Temple and Lehmann bounds for a power-law potential in the s wave

In the continuum in three dimensions, H = −∇² + V(r) (ħ = 1, mass ½), with V(r) = r. Bound the lowest level E with ℓ = 0, using N-term polynomials in r times r e^(−0.9r) or in r² times r e^(−0.25r²) as reduced radial functions. Errors are relative to the kinetic energy.

Bounds are rounded outwards (lower ones down, upper ones up), and Temple's parameter ρ is rounded down. Errors and the gap come from the printed numbers.

Temple's bound, E ≥ ⟨H⟩ − σ²/(ρ − ⟨H⟩) with σ² = ⟨H²⟩ − ⟨H⟩², follows from (H − E)(H − ρ) ≥ 0. It needs a ρ above ⟨H⟩ and no higher than the rest of this sector's spectrum. Interval arithmetic shows V ≥ 6.1645 − 0.00381264/sinh²(0.26r) − 5.54420724 sech²(0.26r). That Pöschl–Teller potential, a constant plus α²s(s − 1)/sinh²(αr) − α²b(b + 1) sech²(αr) with α = 0.26, s = 0.94 and b = 8.57, adds −α²(b − s − 2n)² to that constant for n nodes. It therefore has its second level at 6.1645 − (0.26·5.63)² ≈ 4.022, so take ρ = 4.02. For reference, node counting gives 2.3381074 < E < 2.3381075, with a kinetic energy near 0.779. The tables give the N-term Ritz upper bound, that state's variance and Temple bound, and Lehmann's lower bound. Brackets give errors from the middle of the node count's interval.

For u = r e^(−0.9r), Hu/u = 1.8/r − 0.81 + r. ⟨1/r⟩ = 0.9 and ⟨r⟩ = 5/3 ≈ 1.66667, so ⟨H⟩ ≈ 2.47667. The square is 3.24/r² − 2.916/r + 4.2561 − 1.62r + r², so ⟨H²⟩ ≈ 5.2488 − 2.6244 + 4.2561 − 2.7000 + 3.7037 ≈ 7.884 and σ² ≈ 1.750. Temple subtracts 1.750/1.543 ≈ 1.134.
With u normalized and ru added, the matrices of 1, H and H² are S ≈ [[1, 1.66667], [1.66667, 3.7037]], H ≈ [[2.47667, 4.1537], [4.1537, 11.2881]] and G ≈ [[7.8842, 9.46557], [9.46557, 40.0569]]. From the unrounded entries, Ritz's equation is λ² − 7.14444λ + 11.5598 ≈ 0. Lehmann's bound, the best Temple bound in the span, is the root below ρ of det(G − ρH − λ(H − ρS)), here λ² − 22.8402λ + 44.5630 ≈ 0.
N | Ritz | its σ² | its Temple bound | Lehmann
1 | 2.477 (18%) | 1.75 | 1.342 (128%) | 1.342 (128%)
2 | 2.477 (18%) | 1.85 | 1.27 (137%) | 2.154 (24%)
3 | 2.377 (5.0%) | 0.2532 | 2.222 (15%) | 2.319 (2.5%)
4 | 2.3424 (0.55%) | 0.0845 | 2.292 (5.9%) | 2.326 (1.6%)
6 | 2.3401 (0.26%) | 0.0579 | 2.305 (4.2%) | 2.3355 (0.33%)
8 | 2.338165 (0.0074%) | 0.00220 | 2.3368 (0.17%) | 2.33776 (0.045%)
At N = 8 (50 ms), the Ritz state's innermost 1% of probability carries 72% of σ², and its outermost 1% carries 16%. The node count's ρ = 4.08 would take Lehmann's bound to 2.33790 (0.027%).

For u = r e^(−0.25r²), Hu/u = 1.5 + r − 0.25r². ⟨r⟩ = 2√2/√π ≈ 1.595769 and ⟨r²⟩ = 3, so ⟨H⟩ ≈ 2.345769. The square is 2.25 + 3r + 0.25r² − 0.5r³ + 0.0625r⁴, so ⟨H²⟩ ≈ 2.25000 + 4.78731 + 0.75000 − 3.19154 + 0.93750 ≈ 5.53327 and σ² ≈ 0.03064. Temple subtracts 0.03064/1.674 ≈ 0.01830.
Adding r²u gives S ≈ [[1, 3], [3, 15]], H ≈ [[2.34577, 7.13308], [7.13308, 46.5485]] and G ≈ [[5.53327, 17.254], [17.254, 157.361]]. From the unrounded entries, Ritz's equation is λ² − 6.489423λ + 9.718526 ≈ 0. Lehmann's is λ² − 7.290375λ + 11.55273 ≈ 0.
N | Ritz | its σ² | its Temple bound | Lehmann
1 | 2.3458 (0.99%) | 0.0306 | 2.327 (1.4%) | 2.327 (1.4%)
2 | 2.3450 (0.88%) | 0.0286 | 2.327 (1.4%) | 2.3281 (1.3%)
3 | 2.33905 (0.12%) | 0.00722 | 2.3347 (0.44%) | 2.3355 (0.33%)
4 | 2.33857 (0.059%) | 0.00435 | 2.3359 (0.28%) | 2.3360 (0.27%)
6 | 2.338204 (0.012%) | 0.001417 | 2.33736 (0.096%) | 2.33738 (0.093%)
8 | 2.338140 (0.0042%) | 0.000646 | 2.33775 (0.046%) | 2.33776 (0.045%)
At N = 8 (60 ms), the Ritz state's innermost 1% of probability carries 38% of σ², and its outermost 1% carries 8%.

With ρ = 4.02, the tables give at best 2.33776 ≤ E ≤ 2.338140, a gap of 0.049%.